A ladder of bounds on the lowest ¹A₁, ³A₁ and ³B₂ levels of HeH₅⁵⁺ (triangle with its midpoints, R = 2 bohr)

Two electrons move in the continuum around fixed nuclei: He, H(1) and H(2) form an equilateral triangle of side 2R, and H(3), H(4) and H(5) are the midpoints of the sides opposite them, in that order, where R = 2. In atomic units Ĥ = h₁ + h₂ + 1/r₁₂, with h = −∇²/2 − 2/r_He − 1/r_H(1) − 1/r_H(2) − 1/r_H(3) − 1/r_H(4) − 1/r_H(5). Energies omit the nuclear repulsion, 7·1/2 + 2·2/2 + 2·1/3.464 + 2/3.464 + 1/4 + 2·2/4 ≈ 7.905. The point group is C2v, with He at (0, 0, 1.98), H(1) at (0, 2.00, −1.48), H(3) at (0, 0, −1.48) and H(4) at (0, −1.00, 0.25) and the others placed by symmetry. In each of the sectors ¹A₁ (totally symmetric), ³A₁ and ³B₂ (transforming like y), the levels are E₀ ≤ E₁ ≤ …, with each multiplet counted once. Enclose E₀.

Bounds are rounded outwards (lower ones and ρ down, upper ones up). Percentage gaps come from the printed numbers.

The simplest bound unites the centres. With the hydrogen-like g_A = −∇²/2 − 7/r_A, h = (2/7)g_He + (1/7)g_H(1) + (1/7)g_H(2) + (1/7)g_H(3) + (1/7)g_H(4) + (1/7)g_H(5), so dropping the repulsion and filling each g's shells gives at least −49 for singlets (1s²) and −30.625 for triplets (1s 2s). The states of h below −1.22 are counted by the eigenvalues above 1 of its Birman–Schwinger kernel. Expanding that in 1710 Sturmians, with a bound on the rest, shows that eigenvalue number 24 is at most 0.982, so there are only 23: 10×a₁ + 6×b₂ + 5×b₁ + 2×a₂. Gaussian orbitals |i⟩ approximate those, and b₁ + 3×a₁ + a₂ + b₂ more allow for correlation. Bounds on their residuals prove h ≥ Σ eᵢ|i⟩⟨i| − 1.22(1 − P), where P projects on all 29. These are the main ones used below, with their radius about the centre of charge, their mean inverse distance from each kind of centre (which shows where they sit) and their e:

orbital | √⟨r²⟩ | ⟨1/r_He⟩ | ⟨1/r_H(1)⟩ | ⟨1/r_H(3)⟩ | ⟨1/r_H(4)⟩ | e
1a₁ | 1.91 | 1.73 | 0.28 | 0.34 | 0.60 | −3.886
2a₁ | 1.61 | 0.69 | 0.44 | 0.76 | 0.74 | −3.337
1b₂ | 1.83 | 0.43 | 0.49 | 0.50 | 0.82 | −2.866
3a₁ | 1.95 | 0.54 | 0.47 | 0.89 | 0.63 | −2.666
2b₂ | 2.4 | 0.41 | 0.61 | 0.47 | 0.53 | −2.296
4a₁ | 2.5 | 0.30 | 0.64 | 0.62 | 0.47 | −2.199
3b₂ | 2.8 | 0.51 | 0.35 | 0.35 | 0.52 | −1.770

¹A₁ has 13·14/2 (a₁⊗a₁) + 7·8/2 (b₂⊗b₂) + 6·7/2 (b₁⊗b₁) + 3·4/2 (a₂⊗a₂) = 146 configurations. ³A₁ has 13·12/2 (a₁⊗a₁) + 7·6/2 (b₂⊗b₂) + 6·5/2 (b₁⊗b₁) + 3·2/2 (a₂⊗a₂) = 117 configurations. ³B₂ has 13·7 (a₁⊗b₂) + 6·3 (b₁⊗a₂) = 109 configurations. Without repulsion a configuration has its bare energy, the sum of its e. A state with an electron outside P is only known to lie above −3.886 − 1.22 = −5.106, a ceiling on every bound from these orbitals. Bazley's projection restores part of the repulsion: by Cauchy–Schwarz, 1/r₁₂ is at least the operator that is (Q r₁₂ Q)⁻¹ on a set Q of configurations and 0 elsewhere, so that replacement lowers every level.

Alone in Q, a configuration is lifted by 1/⟨r₁₂⟩, which is less than its true ⟨1/r₁₂⟩, while the others stay at their bare energies. The lowest few are:

sector | configuration | bare | ⟨r₁₂⟩ | bare + 1/⟨r₁₂⟩ | ⟨1/r₁₂⟩
¹A₁ | (1a₁)² | −3.886 − 3.886 = −7.772 | 1.338 | −7.02 | 1.06
¹A₁ | 1a₁ 2a₁ | −3.886 − 3.337 = −7.223 | 2.127 | −6.75 | 0.711
¹A₁ | (2a₁)² | −3.337 − 3.337 = −6.674 | 2.065 | −6.19 | 0.653
¹A₁ | 1a₁ 3a₁ | −3.886 − 2.666 = −6.552 | 2.733 | −6.19 | 0.561
³A₁ | 1a₁ 2a₁ | −3.886 − 3.337 = −7.223 | 2.612 | −6.84 | 0.434
³A₁ | 1a₁ 3a₁ | −3.886 − 2.666 = −6.552 | 2.850 | −6.20 | 0.426
³A₁ | 1a₁ 4a₁ | −3.886 − 2.199 = −6.085 | 3.415 | −5.79 | 0.327
³A₁ | 2a₁ 3a₁ | −3.337 − 2.666 = −6.003 | 2.666 | −5.63 | 0.444
³B₂ | 1a₁ 1b₂ | −3.886 − 2.866 = −6.752 | 2.620 | −6.37 | 0.436
³B₂ | 2a₁ 1b₂ | −3.337 − 2.866 = −6.203 | 2.537 | −5.81 | 0.449
³B₂ | 1a₁ 2b₂ | −3.886 − 2.296 = −6.182 | 3.125 | −5.86 | 0.394
³B₂ | 1a₁ 3b₂ | −3.886 − 1.770 = −5.656 | 2.730 | −5.29 | 0.458

With Q made of all configurations of the lowest orbitals (59 s in all), each sector's first two levels are bounded as follows:

orbitals | size of Q in ¹A₁ | E₀ ≥ | E₁ ≥ | size of Q in ³A₁ | E₀ ≥ | E₁ ≥ | size of Q in ³B₂ | E₀ ≥ | E₁ ≥
1 | 1 | −7.223 | −7.025 | 0 | −7.223 | −6.552 | 0 | −6.752 | −6.203
2 | 3 | −7.048 | −6.628 | 1 | −6.841 | −6.552 | 0 | −6.752 | −6.203
3 | 4 | −7.045 | −6.627 | 1 | −6.841 | −6.552 | 2 | −6.371 | −6.182
4 | 7 | −7.041 | −6.614 | 3 | −6.828 | −6.174 | 3 | −6.370 | −6.182
6 | 10 | −7.038 | −6.614 | 4 | −6.827 | −6.174 | 6 | −6.361 | −5.840
9 | 21 | −7.027 | −6.607 | 12 | −6.824 | −6.172 | 10 | −6.357 | −5.836
13 | 38 | −7.025 | −6.603 | 25 | −6.821 | −6.157 | 23 | −6.354 | −5.829
23 | 94 | −7.021 | −6.594 | 71 | −6.819 | −6.153 | 70 | −6.351 | −5.821
26 | 114 | −7.017 | −6.588 | 88 | −6.817 | −6.148 | 84 | −6.350 | −5.820
29 | 146 | −7.008 | −6.576 | 117 | −6.816 | −6.145 | 109 | −6.348 | −5.817

For a normalized ψ of K symmetrized correlated Gaussians, λ = ⟨Ĥ⟩ is an upper bound and r = (Ĥ − λ)ψ is the residual. If λ < ρ ≤ E₁, then (Ĥ − E₀)(Ĥ − ρ) ≥ 0, which gives Temple's E₀ ≥ λ − ‖r‖²/(ρ − λ). Even with half its kinetic energy, h is certified to stay above −7.5. So with T the electrons' kinetic energy and any s > 0, Ĥ + c ≥ (T + s)/2 for c = 15 + s/2. Dividing the product by Ĥ + c discounts the residual's short wavelengths, and gives the weighted bound E₀ ≥ λ − μ(ρ + c)/(ρ − λ) for a certified μ ≥ 2⟨r|(T + s)⁻¹|r⟩. Both norms are rounded up far enough to cover the rounding of λ.

¹A₁ has ρ = −6.576, s = 5 and c = 17.5:

K | λ | ‖r‖² | μ | Temple's bound | weighted bound | seconds
2 | −6.779 | 4.84 | 0.201 | −30.7 | −17.596 | 0.2
4 | −6.871 | 4.40 | 0.139 | −21.8 | −12.019 | 0.4
8 | −6.936 | 2.86 | 0.0561 | −14.89 | −8.639 | 0.9
16 | −6.965 | 1.93 | 0.0195 | −11.93 | −7.513 | 1.8
32 | −6.974 | 1.13 | 0.00513 | −9.82 | −7.115 | 3.9
64 | −6.9768 | 0.555 | 0.000879 | −8.37 | −7.0008 | 11
128 | −6.97721 | 0.248 | 0.000126 | −7.596 | −6.98065 | 39

In the last row ρ − λ = 0.40121, so the weighted bound subtracts 0.000126·10.924/0.40121 ≤ 0.00344.

³A₁ has ρ = −6.145, s = 5 and c = 17.5:

K | λ | ‖r‖² | μ | Temple's bound | weighted bound | seconds
2 | −6.651 | 5.07 | 0.177 | −16.7 | −10.624 | 0.2
4 | −6.732 | 3.70 | 0.0844 | −13.04 | −8.365 | 0.3
8 | −6.778 | 2.48 | 0.0389 | −10.70 | −7.476 | 0.7
16 | −6.799 | 1.66 | 0.0126 | −9.34 | −7.018 | 1.6
32 | −6.8052 | 0.893 | 0.00342 | −8.16 | −6.8641 | 3.6
64 | −6.80674 | 0.449 | 0.000578 | −7.486 | −6.81666 | 11
128 | −6.80698 | 0.218 | 7.75×10⁻⁵ | −7.137 | −6.80831 | 38

In the last row ρ − λ = 0.66198, so the weighted bound subtracts 7.75×10⁻⁵·11.355/0.66198 ≤ 0.00133.

³B₂ has ρ = −5.817, s = 5 and c = 17.5:

K | λ | ‖r‖² | μ | Temple's bound | weighted bound | seconds
2 | −6.133 | 4.76 | 0.198 | −21.2 | −13.454 | 0.2
4 | −6.238 | 3.67 | 0.0960 | −14.96 | −8.903 | 0.4
8 | −6.300 | 2.76 | 0.0513 | −12.02 | −7.541 | 0.8
16 | −6.325 | 1.82 | 0.0186 | −9.91 | −6.753 | 1.8
32 | −6.335 | 1.01 | 0.00476 | −8.29 | −6.443 | 4.1
64 | −6.3375 | 0.552 | 0.000848 | −7.40 | −6.3566 | 11
128 | −6.33789 | 0.218 | 0.000127 | −6.757 | −6.34074 | 39

In the last row ρ − λ = 0.52089, so the weighted bound subtracts 0.000127·11.683/0.52089 ≤ 0.00285.

Here are the lower bounds together. In brackets is each one's gap to the best upper bound, relative to the ionization energy (the ion's ground energy, from a separate trial function, less this level's upper bound: −3.884 + 6.977 = 3.093 for ¹A₁, −3.884 + 6.806 = 2.922 for ³A₁, −3.884 + 6.337 = 2.453 for ³B₂).

method | ¹A₁ | ³A₁ | ³B₂
united centres | −49 (1359%) | −30.625 (815%) | −30.625 (990%)
bare | −7.772 (26%) | −7.223 (14%) | −6.752 (17%)
Bazley, one configuration | −7.223 (7.9%) | −6.841 (1.2%) | −6.371 (1.3%)
Bazley, 29 orbitals | −7.008 (1.0%) | −6.816 (0.31%) | −6.348 (0.41%)
Temple | −7.596 (20%) | −7.137 (11%) | −6.757 (17%)
weighted | −6.98065 (0.11%) | −6.80831 (0.046%) | −6.34074 (0.12%)
E₀ ∈ | [−6.98065, −6.97721] | [−6.80831, −6.80698] | [−6.34074, −6.33789]

³A₁ − ¹A₁ is in [0.16890, 0.17367], and the first row whose bound on ³A₁ proves that order is "Bazley, one configuration". ³B₂ − ¹A₁ is in [0.63647, 0.64276], and the first row whose bound on ³B₂ proves that order is "bare". Adding at least 7.904 for the centres puts ¹A₁ above 0.923, at least 3.770 above separated ground-state He + H⁺ + H⁺ + H⁺ + H⁺ + H⁺ (at most −(2 − 5/16)² ≤ −2.847, by a screened 1s² trial function). Adding at least 7.904 for the centres puts ³A₁ above 1.095, at least 3.595 above separated ground-state He⁺ + H + H⁺ + H⁺ + H⁺ + H⁺ (−2 − 1/2 = −2.5). The lowest triplet is ³A₁, as the same methods give ³B₂ ≥ −6.34074, ³B₁ ≥ −5.790 and ³A₂ ≥ −5.317. The last trial functions have these means, which are not bounds (Σ runs over the electrons, and equivalent centres are averaged):

state | kinetic energy | r₁₂ | 1/r₁₂ | Σ1/r_He | Σ1/r_H(1) | Σ1/r_H(3) | Σ1/r_H(4)
¹A₁ | 2.400 | 2.24 | 0.574 | 2.463 | 0.673 | 0.965 | 1.356
³A₁ | 2.730 | 2.86 | 0.391 | 2.360 | 0.744 | 1.191 | 1.264
³B₂ | 2.699 | 2.94 | 0.384 | 2.145 | 0.825 | 0.855 | 1.313